Seven quantum particles joined as a network of 9 bonds: bounds from springs

Seven distinguishable particles of mass 1 move in the two-dimensional continuum at zero total momentum. They are bonded along 12, 16, 17, 23, 25, 34, 36, 45, 56, and H = Σpᵢ²/2mᵢ + Σ_bonds v(r), with ħ = 1. Bound the ground-state energy E for v = −1/r and v = r⁶.

Bounds are rounded outwards (lower ones down, upper ones up), and the constants in their formulas in the safe direction. Percentages come from the printed numbers.

If the kinetic energy is at least Σap², with each p conjugate to its bond, then E is at least the sum of the lowest levels e(a) of ap² + v. The naive split divides each particle's 1/2m equally among its bonds. Any springs kr²/2 on the bonds give a split that wastes nothing: if their ground state has ⟨r²⟩ = D on a bond, then a = kD²/2 and p = Σₗ⟨rₗ·r⟩pₗ/⟨r²⟩ (optimized Hall–Post). In the tables D, a and e are rounded down in turn, and sums count each bond of a row. For k = 1 the normal modes' z = ω² solve (z − 2)(z − 3)²(z³ − 10z² + 27z − 14) = 0, and are 0.677, 2, 3, 3, 3.64, 5.68, so Σω = ΣD ≈ 9.99.
bonds | naive a | D | a
12, 16 | 1/6 + 1/6 = 1/3 | 1.09196 | 0.59618
17 | 1/6 + 1/2 = 2/3 | 1.32406 | 0.87656
23, 25, 36, 56 | 1/6 + 1/6 = 1/3 | 1.05577 | 0.55732
34, 45 | 1/6 + 1/4 = 5/12 | 1.13088 | 0.63944

For v = −1/r, scaling gives e(a) = −1/a. The best springs obey k ∝ 1/D^(3/2), solved by iteration (0.06 s) and rounded.
bond | naive e | e at k = 1 | tuned k | D | a | e
12 (×2) | −3.000 | −1.6774 | 0.88 | 1.1670 | 0.5992 | −1.6689
17 | −1.500 | −1.1409 | 0.35 | 2.1624 | 0.8182 | −1.2222
23 (×4) | −3.000 | −1.7944 | 1 | 1.0731 | 0.5757 | −1.7371
34 (×2) | −2.400 | −1.5639 | 0.82 | 1.2253 | 0.6155 | −1.6247
Summing over bonds gives E ≥ −24.300 (naive), −14.8011 (k = 1) and −14.7578 (tuned k). Parabolas α + 0.655 kr²/2 that touch v lie above it, so envelope theory gives Σα + Σω ≤ −11.064 + 9.114 × √0.655, and E ≤ −3.687. A Gaussian with variances sD has ⟨H⟩ ≤ 2.2783/s − 10.276/√s, so E ≤ −11.587 at s = 0.197. Write it as exp(−ρ²/4s). Any function of this hyperradius ρ sees at most −0.75944∇² − 33.316/ρ in 12 dimensions, the operator that reproduces those terms, so E ≤ −12.078.
Thus −14.7578 ≤ E ≤ −12.078. Relative to the best upper bound, the three splits fall short by 101%, 23% and 22%, and the envelope misses by 69%. Tuning the springs closes 2% of the gap left at k = 1.

For v = r⁶, scaling gives e(a) ≥ 2.60938 a^(3/4). The best springs obey k ∝ D², solved by iteration (0.06 s) and rounded.
bond | naive e | e at k = 1 | tuned k | D | a | e
12 (×2) | 1.144 | 1.7703 | 0.82 | 1.20556 | 0.59588 | 1.7697
17 | 1.925 | 2.3638 | 1 | 1.33275 | 0.88811 | 2.3871
23 (×4) | 1.144 | 1.6831 | 0.79 | 1.18015 | 0.55013 | 1.6668
34 (×2) | 1.353 | 1.8658 | 0.86 | 1.22930 | 0.64980 | 1.8885
Summing over bonds gives E ≥ 11.495 (naive), 16.3684 (k = 1) and 16.3707 (tuned k). Parabolas α + 3.25 kr²/2 that touch v lie below it, so envelope theory gives Σα + Σω ≥ −5.493 + 9.153 × √3.25, and E ≥ 11.007. A Gaussian with variances sD has ⟨H⟩ ≤ 2.2884/s + 775.77 s³, so E ≤ 17.231 at s = 0.177. Functions of its hyperradius see at most −0.76280∇² + 0.28861 ρ⁶ in 12 dimensions, so E ≤ 16.941.
Thus 16.3707 ≤ E ≤ 16.941. Relative to the best upper bound, the three splits fall short by 32%, 3.4% and 3.4%, and the envelope misses by 35%. Tuning the springs closes under 1% of the gap left at k = 1.